Relaxation rate of a birth–death process with saturable gain

A count n = 0, 1, 2, … rises by one at rate b(n) = 0.5n + 16(n + 1)/(n + 6) (division + saturable gain) and falls by one at rate d(n) = 0.02n(n − 1)(n − 2) + 0.25n(n + 1) (three-body loss + recombination with an excess partner). Bound the generator's gap Δ, with no cut-off on n.

Bounds are rounded outwards (lower ones down, upper ones up), and the constant B in Hardy's inequality is rounded up. Percentages come from the printed bounds.

For any observable f, the differences f(n+1) − f(n) decay under a tridiagonal matrix whose row n is −d(n), a(n) = b(n) + d(n+1), −b(n+1). Constants drop out, so its lowest level is Δ. A positive trial vector with successive ratios v(n) gives Chen's Barta-type bound Δ ≥ inf κ(n), κ = a(n) − d(n)/v(n−1) − b(n+1)v(n).
With v = 1, κ = (3n⁴ + 61n³ + 412n² + 924n − 4000)/[50(n + 6)(n + 7)], and runs −40/21, −13/14, 2/225, 0.971, 1.99, 3.09, …. Its least value is at n = 0, and gives no bound.

From π(n+1)/π(n) = b(n)/d(n+1), the equilibrium π runs 0.0029, 0.015, 0.052, 0.117, 0.183, 0.211, 0.183, 0.124, 0.067, 0.029, 0.011, 0.0032, …, with median 5. Hardy's inequality gives Δ ≥ 1/(4B), where B is the largest product of a tail's probability and the resistance Σ1/(πb) between it and the median. From the unrounded π, the largest on each side are 0.002884 × 147.2 for n ≤ 0 and 0.2357 × 0.8649 for n ≥ 7. So Δ ≥ 1/(4 × 0.425) ≥ 0.588.

To force κ ≥ x, take p(n) = b(n+1)v(n) from the pivots p(n) = a(n) − x − b(n)d(n)/p(n−1). Long values of b, d and a are shown to five digits, but used unrounded:
n | b | d | a | p at x = 1.93, rounded down | at 1.94, up
0 | 8/3 | 0 | 19/6 | 1.236 | 1.227
1 | 71/14 | 0.5 | 46/7 | 2.589 | 2.565
2 | 7 | 1.5 | 10.12 | 4.134 | 4.087
3 | 155/18 | 3.12 | 6341/450 | 5.662 | 5.578
4 | 10 | 5.48 | 18.7 | 7.091 | 6.936
5 | 247/22 | 8.7 | 1327/55 | 8.422 | 8.105
6 | 37/3 | 12.9 | 458/15 | 9.712 | 8.964
7 | 347/26 | 18.2 | 38.066 | 11.12 | 9.029
8 | 100/7 | 24.72 | 46.866 | 13.17 | 5.814
9 | 91/6 | 32.58 | 856/15 | 17.61 | −29.86
10 | 16 | 41.9 | 68.8 | – | –
As p(9) ≥ b(10), continue with v = 1. Then κ(10 + j) − 1.93 ≥ (6j⁴ + 362j³ + 7891j² + 72559j + 222384)/[100(j + 16)(j + 17)] ≥ 0, so Δ ≥ 1.93. The pivot −29.86 shows that a finite block has a level at or below 1.94, so Δ ≤ 1.94.

The same two tests, with x optimized:
pivots kept | tail v | Δ ≥ | Δ ≤ | width over the best upper bound | seconds
2 | 1 | none | 2.54 | – | 0.1
4 | 1 | 0.524 | 2.18 | 86% | 0.1
6 | 1 | 1.63 | 2.031 | 21% | 0.1
8 | 1 | 1.908 | 1.960 | 2.7% | 0.1
10 | 1 | 1.9315 | 1.9366 | 0.26% | 0.1
12 | 1 | 1.93312 | 1.93341 | 0.015% | 0.1
14 | 1 | 1.93318 | 1.93320 | 0.0010% | 0.1

So 1.93318 ≤ Δ ≤ 1.93320, a width of 0.0010% of the upper bound. Hardy reaches 30% of that bound. The test function n has ⟨b⟩/Var n ≈ 11.2/3.60, about 1.61 times that bound (uncertified).